Weighted clusters for the mixed-spin (1/2, 1) Heisenberg model on a bond-depleted simple cubic lattice, J = (−1, 0.6, 1, 0.3)

Spins 1/2 (A sites) and 1 (B sites) sit on an infinite simple cubic lattice with 2/9 of its bonds removed. Its 3D cell has six sites (A1 to A4, B1, B2), and A2(−1,0,0) is A2 shifted by (−1,0,0) cells. Each cell's 14 bonds form four symmetry classes:
class 1, J₁ = −1: A1–A2, A1–A2(−1,0,0), A3–A4, A3–A4(−1,0,0) (making chains)
class 2, J₂ = 0.6: A1–B2(−1,−1,0), A2–B1(−1,0,1), A3–B1, A4–B2(0,0,1) (making three-site paths)
class 3, J₃ = 1: B1–B2, B1–B2(0,−1,0) (making chains)
class 4, J₄ = 0.3: A1–A3, A1–A3(0,−1,0), A2–A4, A2–A4(0,−1,0) (making chains)
H = Σ J Sᵢ·Sⱼ counts each bond once, with ħ = 1. Bound the ground-state energy per site, e.

Bounds are rounded outwards (lower ones down, upper ones up). Gaps and percentages come from the printed numbers.

Let c₁, c₂, c₃, c₄ be the means of ⟨S·S⟩ over each class. Then e = −(2/3)c₁ + 0.4 c₂ + (1/3)c₃ + 0.2 c₄. Adding angular momenta shows −c₁ ≥ −1/4 on a bond, c₂ + 2c₄ ≥ −3/2 on a three-arm star (A1, A3, A3(0,−1,0), B2(−1,−1,0)), c₂ + 2c₃ ≥ −7/2 on a three-arm star (B1, A3, B2, B2(0,−1,0)) and 2c₂ + 2c₃ ≥ −4 on a four-arm star (B1, A3, A2(1,0,−1), B2, B2(0,−1,0)). Multiplying by 2/3, 0.1, 1/30 and 2/15 and summing gives e ≥ −0.9667.

Any state bounds e from above. These repeat a unit along the given cell vectors, perhaps with commuting or disjoint gates on top, so that interval arithmetic can evaluate them on the infinite lattice.
optimized unit | repeated by | e ≤
twelve unentangled spins | (1,0,0) (1,−1,−2) (0,1,0) | −0.75 + 10⁻⁶
twelve spins with 28 commuting gates exp(−iθSᶻSᶻ), one a bond, in local axes | (1,0,0) (1,−1,−2) (0,1,0) | −0.8528
two 12-site clusters | (1,1,0) (1,−1,0) (1,−1,−2) | −0.8426
two 12-site clusters joined by three 4-site and two 3-site gates | (1,1,0) (1,−1,0) (1,−1,−2) | −0.8652

For Anderson's cluster bound, spread one cell's total couplings, −4 for c₁, 2.4 for c₂, 2 for c₃ and 1.2 for c₄, over the matching terms in a cluster, to make an operator W. Averaged over its symmetry copies, ⟨W⟩ = 6e in the ground state, so e ≥ λ/6 for its lowest eigenvalue λ. The weights can be tuned, and other terms added with weights that cancel over equivalent places, since neither changes that average. These are five of 38 clusters tried with tuned weights, each the best trade-off of bound and simplicity in its size range, except III, picked as a weaker contrast:
I, a class-2 bond with five of its seven neighbours: A1, B2(−1,−1,0), A2(−1,0,0), A3, A3(0,−1,0), B1(−1,0,0), B1(−1,−1,0)
II, a class-2 bond with its seven neighbours: A1, B2(−1,−1,0), A2(−1,0,0), A2, A4(−1,−1,−1), A3, A3(0,−1,0), B1(−1,0,0), B1(−1,−1,0)
III, a class-3 bond with four of its six neighbours and four further sites: B1, B2, A3, A4(0,0,−1), A1(1,1,0), A2(1,0,−1), A4, A2(0,1,0), A1(1,0,−1), A3(1,0,−1)
IV, a class-2 bond with its seven neighbours and two further sites: A1, B2(−1,−1,0), A2(−1,0,0), A2, A4(−1,−1,−1), A1(−1,0,0), A3, A3(0,−1,0), B1(−1,0,0), B1(−1,−1,0), A3(0,−1,−1)
V, a class-2 bond with its seven neighbours and four further sites: A1, B2(−1,−1,0), A2(−1,0,0), A2, A4(−1,−1,−1), A1(−1,0,0), A3, A3(0,−1,0), B1(−1,0,0), B1(−1,−1,0), A3(0,−1,−1), A4(−1,0,0), A4(−1,−1,0)

The table has certified lower bounds on e, with the number of free weights in brackets. The gap is from a row's best bound to the best trial state's energy, relative to that energy's magnitude, 0.8652.
cluster | sites | bonds by class | equal weights | tuned weights | added pair terms | added four-site terms | gap | seconds
I | 7 | 1+1+2+2 | −0.9710 | none free | none free | none free | 12% | <0.1
II | 9 | 2+2+2+2 | −0.9371 | −0.9318 (2) | −0.9306 (3) | −0.9306 (6) | 7.6% | 0.2
III | 10 | 4+4+1+2 | −1.0663 | none free | none free | none free | 23% | <0.1
IV | 11 | 4+2+2+2 | −0.9345 | −0.9305 (4) | −0.9190 (11) | −0.9190 (39) | 6.2% | 2
V | 13 | 6+2+2+4 | −0.9380 | −0.9291 (6) | −0.9142 (18) | not run | 5.7% | 7
On V, tuned weights close 12% of the gap from −0.9380 and added pair terms 20%. The 9 sites of II beat the 10 of III by 0.1357.

Number the sites of II from 1 to 9. Each row's terms share its weight evenly.
for | terms | equal weight | mean in a ground state of that W | tuned weight
c₁ | 1–3 | −2 | 0.241 | −2
c₁ | 1–4 | −2 | 0.241 | −2
c₂ | 1–2 | 1.2 | −0.548 | 1.6
c₂ | 2–5 | 1.2 | −0.724 | 0.8
c₃ | 2–8, 2–9 | 2 | −1.336 | 2
c₄ | 1–6, 1–7 | 1.2 | −0.382 | 1.2
Equal weights let c₂ be −0.724 on 2–5 but −0.548 on the equivalent 1–2. Tuning gives these two terms the weights 0.80 and 1.6, and both means become −0.627 in a mixture of the tuned W's lowest states. For total Sᶻ = 0, 1, 2, 3, 4, W's lowest levels are −5.5912, −5.5912, −5.5912, −5.3441, −4.9374, and no other sector goes below the least of them. With these rounded weights, interval Cholesky factorization proves W ≥ −5.5912, so e ≥ −0.9319. The table's −0.9318 comes from a separate certificate, with the weights tuned to seven decimals.

That optimum still tells apart operators that the lattice makes equivalent. Added terms equalize the set below.
added terms | mean beforehand | weight
S·S on 1–8, 1–9 | 0.482 | −0.7
S·S on 5–8, 5–9 | 0.499 | 0.7
The six earlier weights are now −2, −2, 1.5, 0.9, 2, 1.2. With this rounding, W ≥ −5.5834, so e ≥ −0.9306, a gain of 0.0013.

The best lower bound is the table's entry for V with added pair terms, whose certificate isn't printed. So −0.9142 ≤ e ≤ −0.8652, which is 0.1152 to 0.1642 below the unentangled state's −0.75. Quantum Monte Carlo on 1152 sites at temperature 1/20 gives an uncertified −0.8727 ± 0.0002, 85% of the way from the lower bound to the upper.
uncertified mean | optimum of cluster V | best trial state | difference × coefficient in e
c₁ | 0.2373 | 0.2349 | 0.0016
c₂ | −0.6171 | −0.5864 | 0.0123
c₃ | −1.3295 | −1.2725 | 0.0190
c₄ | −0.3300 | −0.2499 | 0.0160
The last column adds up to 0.0489, which differs from cluster V's gap of 0.0490 owing to rounding.

Retuning cluster IV, without added terms, at other values of J₃ gives these bounds, beside its uncertified means:
J₃ | e ≥ | c₁ | c₂ | c₃ | c₄
0.25 | −0.6168 | 0.23 | −0.78 | −1.07 | −0.32
0.5 | −0.7135 | 0.23 | −0.72 | −1.23 | −0.34
0.75 | −0.8195 | 0.23 | −0.67 | −1.31 | −0.35
1.25 | −1.0448 | 0.24 | −0.59 | −1.39 | −0.37
1.5 | −1.1614 | 0.24 | −0.56 | −1.41 | −0.38
2 | −1.3988 | 0.24 | −0.51 | −1.44 | −0.38
Used as a trial state at another J₃, the original ground state has energy e + ((1/3)c₃)(J₃ − 1), which can't be below that row's bound. Since e ≤ −0.8652, J₃ = 2 gives c₃ ≥ (−1.3988 + 0.8652)/(1/3) ≥ −1.601 and J₃ = 0.25 gives c₃ ≤ (−0.6168 + 0.8652)/(−0.25) ≤ −0.993.